Quantum Max Cut on an open chain of 14

On 14 qubits, hᵢⱼ = (1 − SWAPᵢⱼ)/2 projects on a singlet. Bound the top eigenvalue λ of Σ hᵢⱼ over the 13 edges 1–2, 2–3, 3–4, 4–5, 5–6, 6–7, 7–8, 8–9, 9–10, 10–11, 11–12, 12–13, 13–14.

Bounds are rounded outwards (lower ones down, upper ones up). Percentages come from the printed bounds, and the share of λ that the matching achieves is rounded down.

Any state's score bounds λ from below. A maximum cut, {1,3,5,7,9,11,13} | {2,4,6,8,10,12,14}, takes every edge, and scores 13/2 as a product state. Singlets on the matching 1–2, 3–4, 5–6, 7–8, 9–10, 11–12, 13–14 leave 1/4 on the other edges, and score 7 + 6/4 = 8.5.

From above, a star of d edges has Σh ≤ (d+1)/2, so the positive parts of 2⟨h⟩ − 1 form a fractional matching. Its dual, yᵢ + yⱼ ≥ 1 with y = 1 on {1,3,5,7,9,11,13} (0 elsewhere), gives λ ≤ (13 + 7)/2 = 10.

Squares of Hermitian operators are nonnegative, and expand by h² = h and {hᵢⱼ, hᵢₖ} = (hᵢⱼ + hᵢₖ − hⱼₖ)/2. Images are under (1 14)(2 13)(3 12)(4 11)(5 10)(6 9)(7 8).
  (3 − 2(h₁,₂ + h₂,₃))² = 9 − 6(h₁,₂ + h₂,₃) − 2h₁,₃, weight 40, 2 images
  (9 − 7h₃,₄ − 5h₄,₅)² = 81 − 59.5h₃,₄ − 47.5h₄,₅ − 17.5h₃,₅, weight 4, 2 images
  (4 − 2h₄,₅ − 3h₅,₆)² = 16 − 9h₄,₅ − 12h₅,₆ − 3h₄,₆, weight 5, 2 images
  (7 − 5h₅,₆ − 4h₆,₇)² = 49 − 35h₅,₆ − 30h₆,₇ − 10h₅,₇, weight 5, 2 images
  (4 − 2h₆,₇ − 3h₇,₈)² = 16 − 9h₆,₇ − 12h₇,₈ − 3h₆,₈, weight 10, 2 images
The weighted sum is ≥ 0, with constant 2×40×9 + 2×4×81 + 2×5×16 + 2×5×49 + 2×10×16 = 2338. Dropping non-edges, each coefficient of −h should reach 240:
  1–2, 13–14: 40×6 = 240
  2–3, 12–13: 40×6 = 240
  3–4, 11–12: 4×59.5 = 238, short by 2 each
  4–5, 10–11: 4×47.5 + 5×9 = 235, short by 5 each
  5–6, 9–10: 5×12 + 5×35 = 235, short by 5 each
  6–7, 8–9: 5×30 + 10×9 = 240
  7–8: 2×10×12 = 240
Since h ≤ 1, λ ≤ (2338 + 24)/240 < 9.8417.

Diagonalization certifies 9.2767 ≤ λ ≤ 9.2768. Measured from the lower end, the stars are 7.8% off and these squares 6.1%. At level k of a hierarchy, a semidefinite program finds the best sum of squares of degree-k polynomials in Paulis or swaps:
  Pauli level 1 (49 moments): λ ≤ 13.0001, 40% off
  swap level 1 (1582 moments, 1 s): λ ≤ 9.3680, 0.98% off
  Pauli level 2 (1582 moments, 3 s): λ ≤ 9.2785, 0.019% off

Uncertified ⟨h⟩ at swap level 1 (in brackets, the top eigenstate), for one edge of each symmetry class: 0.88 (0.91) on 1–2, 0.57 (0.54) on 2–3, 0.80 (0.82) on 3–4, 0.62 (0.58) on 4–5, 0.79 (0.80) on 5–6, 0.63 (0.59) on 6–7, 0.79 (0.79) on 7–8. The relaxation puts 4.006 on the 10 pairs within {1…5}, where a total spin ≥ 1/2 allows (5 − 1)(5 + 3)/8 = 4. That constraint with its symmetry images gains almost nothing.

By the printed squares alone, the matching achieves 8.5/9.8417 ≥ 86.3% of λ.